Choosing moments to bound the energy of a C₁₂H₁₂ hydrocarbon with one square in the Pariser–Parr–Pople model

The molecule is C₁₂H₁₂, with the SMILES C=CC=CC=C1C(=C)C(=C)C1=C. Its 12 carbons, numbered in that order, have one π orbital each, and the 12 bonds are 1–2–…–8, 9–10, 11–12, 6–11, 7–9 and 9–11. The Hamiltonian is H = −Σ tᵢⱼhᵢⱼ + U Σ nᵢ↑nᵢ↓ + Σ Vᵢⱼ(nᵢ − 1)(nⱼ − 1), where hᵢⱼ = Σσ (c†ᵢσ cⱼσ + h.c.) hops along a bond. The hopping tᵢⱼ is 2.2 eV on 2–3, 4–5, 6–7, 6–11, 7–9 and 9–11, and 2.6 eV on the other bonds, with U = 11.26 eV. The geometry is idealized as flat, with bonds of 1.4 Å, regular rings, radial bonds from the rings and 120° angles in the chains; 1–2–3–4, 2–3–4–5, 3–4–5–6 and 4–5–6–11 are trans. The last sum has each pair of atoms once. At r Å apart, Vᵢⱼ is Ohno's form U/√(1 + (Ur/14.4)²) rounded to 0.01 eV, which at the shortest distances gives 7.59 eV at 1.40 Å, 6.11 eV at 1.98 Å and 5.25 eV at 2.425 Å.

E₀ is the lowest energy of this finite lattice model with 12 π electrons. Which of 12 families of constraints raise a lower bound on it most?

Bounds are rounded outwards (lower ones down, upper ones up), and in the table of candidates, shares between 1.5% and 2% are rounded down. Unless stated otherwise, gaps and percentages come from the printed numbers.

The Hückel levels are ±5.671, ±4.205, ±2.947, ±2.600, ±1.869 and ±0.905 eV, so 12 free electrons close a shell below a gap of 1.810 eV, at a total of −36.39 eV. With the interaction, the best determinant found, which breaks spin symmetry with |n↑ − n↓| up to 0.23, gives E₀ ≤ −24.167 eV, and a Lanczos vector of spin 0 over 853,776 determinants gives E₀ ≤ −26.120 eV. Their difference, 1.953 eV, serves as the correlation energy.

A ground state makes the matrix ⟨A†B⟩ positive semidefinite for A, B in any list of operators, and has ⟨A†(Σnᵢ − 12)⟩ = 0, so the least ⟨H⟩ under these conditions is a lower bound. The first list has 1, cᵢσ, nᵢ, nᵢ↑nᵢ↓, cᵢ↑cᵢ↓, the spins Sᵢ and their adjoints. Averaging over spin rotations and particle–hole conjugation leaves 312 unknown moments, and the bound is −36.394 eV, which up to rounding is no better than dropping the interaction. No state has the optimal moments found. They make atom 2 empty, single and double with probabilities p₀ = 0.000, p₁ = 1.000 and p₂ = 0.000, for which Cauchy–Schwarz limits √(⟨h₁₂⟩² + ⟨h₂₃⟩²) to √(8p₁)(√p₀ + √p₂) = 0.00, yet they have √(1.801² + 0.850²) = 1.99.

At atom 6 the equations of motion are
  [c₆↑, H] = −2.6c₅↑ − 2.2c₇↑ − 2.2c₁₁↑ + 11.26n₆↓c₆↑ + φc₆↑,
  [n₆↓c₆↑, H] = 11.26n₆↓c₆↑ + φn₆↓c₆↑ − 2.6(n₆↓c₅↑ − S⁻₆c₅↓ + c†₅↓c₆↑c₆↓) − 2.2(n₆↓c₇↑ − S⁻₆c₇↓ + c†₇↓c₆↑c₆↓) − 2.2(n₆↓c₁₁↑ − S⁻₆c₁₁↓ + c†₁₁↓c₆↑c₆↓),
where φ = 7.59(n₅ − 1) + 7.59(n₇ − 1) + 7.59(n₁₁ − 1) + 6.11(n₉ − 1) + … is the potential of the other atoms.
They suggest some of these 12 candidates, each taken together with adjoints, spin-rotated images and i ↔ j:
- Hubbard operators: nᵢ↓cᵢ↑ on the 12 atoms
- spin-flip hops: c†ᵢ↑cⱼ↓ on the 12 bonds
- triplet pairs: cᵢ↑cⱼ↑ on the 12 bonds
- spin-dressed electrons: Sᶻᵢcⱼ↑ + S⁻ᵢcⱼ↓ on the 12 bonds
- charge-dressed electrons: nᵢcⱼ↑ on the 12 bonds
- pair-dressed holes: c†ⱼ↓cᵢ↑cᵢ↓ on the 12 bonds
- spin twists: Sᵢ×Sⱼ on the 12 bonds
- spin-dressed Hubbard operators: Sᶻᵢ(nⱼ↓ − ½)cⱼ↑ + S⁻ᵢ(nⱼ↑ − ½)cⱼ↓ on the 12 bonds
- distant pair dressings: c†ₖ↓cᵢ↑cᵢ↓ on the 14 pairs i, k two bonds apart
- distant pairs: cᵢσ cₖσ′ on the 14 pairs i, k two bonds apart
- two-site density matrices: ρ ⪰ 0 on the 12 bonds
- three-site density matrices: ρ ⪰ 0 on the 16 connected triples

Each round tries every candidate left. The table gives the share of the remaining gap that it closes, and the best is kept. A row ends when its family is kept, and too large means over 3500 moments. Nothing tried in round 6 reaches 2%, so we stop there. Figures for sets whose bounds aren't printed use unrounded values.

candidate | round 1 | round 2 | round 3 | round 4 | round 5 | round 6
Hubbard operators | 61%
spin-flip hops | 14% | 0% | 0% | 1% | 1% | 0%
triplet pairs | 0% | 0% | 0% | 0% | 0% | 0%
spin-dressed electrons | 0% | 9% | 26%
charge-dressed electrons | 51% | 47%
pair-dressed holes | 40% | 2% | 26% | 18%
spin twists | 0% | 0% | 0% | 0.4% | 0% | 0%
spin-dressed Hubbard operators | 0% | 1.6% | 8% | 6% | 3% | 1%
distant pair dressings | 0% | 11% | 3% | 2% | 3% | too large
distant pairs | 0% | 0% | 0% | 0.3% | 0.3% | 0%
two-site density matrices | 33% | 7% | 0% | 0% | 0% | 0%
three-site density matrices | 60% | 32% | 11% | 15% | 14%

round | added | moments | largest block | seconds for the kept set | E₀ ≥ | gap/correlation energy
1 | Hubbard operators | 408 | 24 | 0.05 | −30.099 | 204%
2 | charge-dressed electrons | 764 | 48 | 0.2 | −28.240 | 109%
3 | spin-dressed electrons | 1320 | 72 | 0.7 | −27.683 | 80%
4 | pair-dressed holes | 2076 | 96 | 2.1 | −27.400 | 66%
5 | three-site density matrices | 2380 | 96 | 6.2 | −27.227 | 57%

The pair-dressed holes work together with the charge-dressed electrons: they raise the bound by 0.096 eV in round 2, but by 0.550 eV in round 3. Once the Hubbard operators are in, the gain from three-site density matrices falls from 6.170 eV to 1.264 eV. Leaving one family out of the final set multiplies its gap by 1.45 (Hubbard operators), 1.73 (charge-dressed electrons), 1.29 (spin-dressed electrons), 1.20 (pair-dressed holes) and 1.16 (three-site density matrices).

Here are some uncertified moments of the optima found, beside the trial state's. Spin correlations are left out where the energy needn't fix them yet.

moment | round 1 | round 2 | round 5 | trial state
⟨n₁↑n₁↓⟩ | 0.137 | 0.152 | 0.164 | 0.163
⟨n₂↑n₂↓⟩ | 0.195 | 0.185 | 0.188 | 0.183
⟨n₃↑n₃↓⟩ | 0.182 | 0.181 | 0.182 | 0.179
⟨n₄↑n₄↓⟩ | 0.181 | 0.186 | 0.188 | 0.182
⟨n₅↑n₅↓⟩ | 0.189 | 0.178 | 0.192 | 0.183
⟨n₆↑n₆↓⟩ | 0.200 | 0.195 | 0.202 | 0.190
⟨n₇↑n₇↓⟩ | 0.218 | 0.197 | 0.199 | 0.192
⟨h₁₂⟩ | 1.644 | 1.690 | 1.721 | 1.764
⟨h₂₃⟩ | 0.954 | 0.833 | 0.761 | 0.673
⟨h₃₄⟩ | 1.484 | 1.529 | 1.585 | 1.645
⟨h₄₅⟩ | 1.011 | 0.961 | 0.866 | 0.728
⟨h₅₆⟩ | 1.436 | 1.452 | 1.529 | 1.592
⟨h₆₇⟩ | 0.755 | 0.703 | 0.668 | 0.578
⟨h₆,₁₁⟩ | 0.735 | 0.703 | 0.671 | 0.576
⟨S₁·S₂⟩ | – | – | −0.416 | −0.442
⟨S₂·S₃⟩ | – | – | −0.097 | −0.075
⟨S₃·S₄⟩ | – | – | −0.356 | −0.388
⟨S₄·S₅⟩ | – | – | −0.120 | −0.087
⟨S₅·S₆⟩ | – | – | −0.314 | −0.360
⟨S₆·S₇⟩ | – | – | −0.066 | −0.054

With the multipliers checked in interval arithmetic, the families kept give −27.227 ≤ E₀ ≤ −26.120 eV.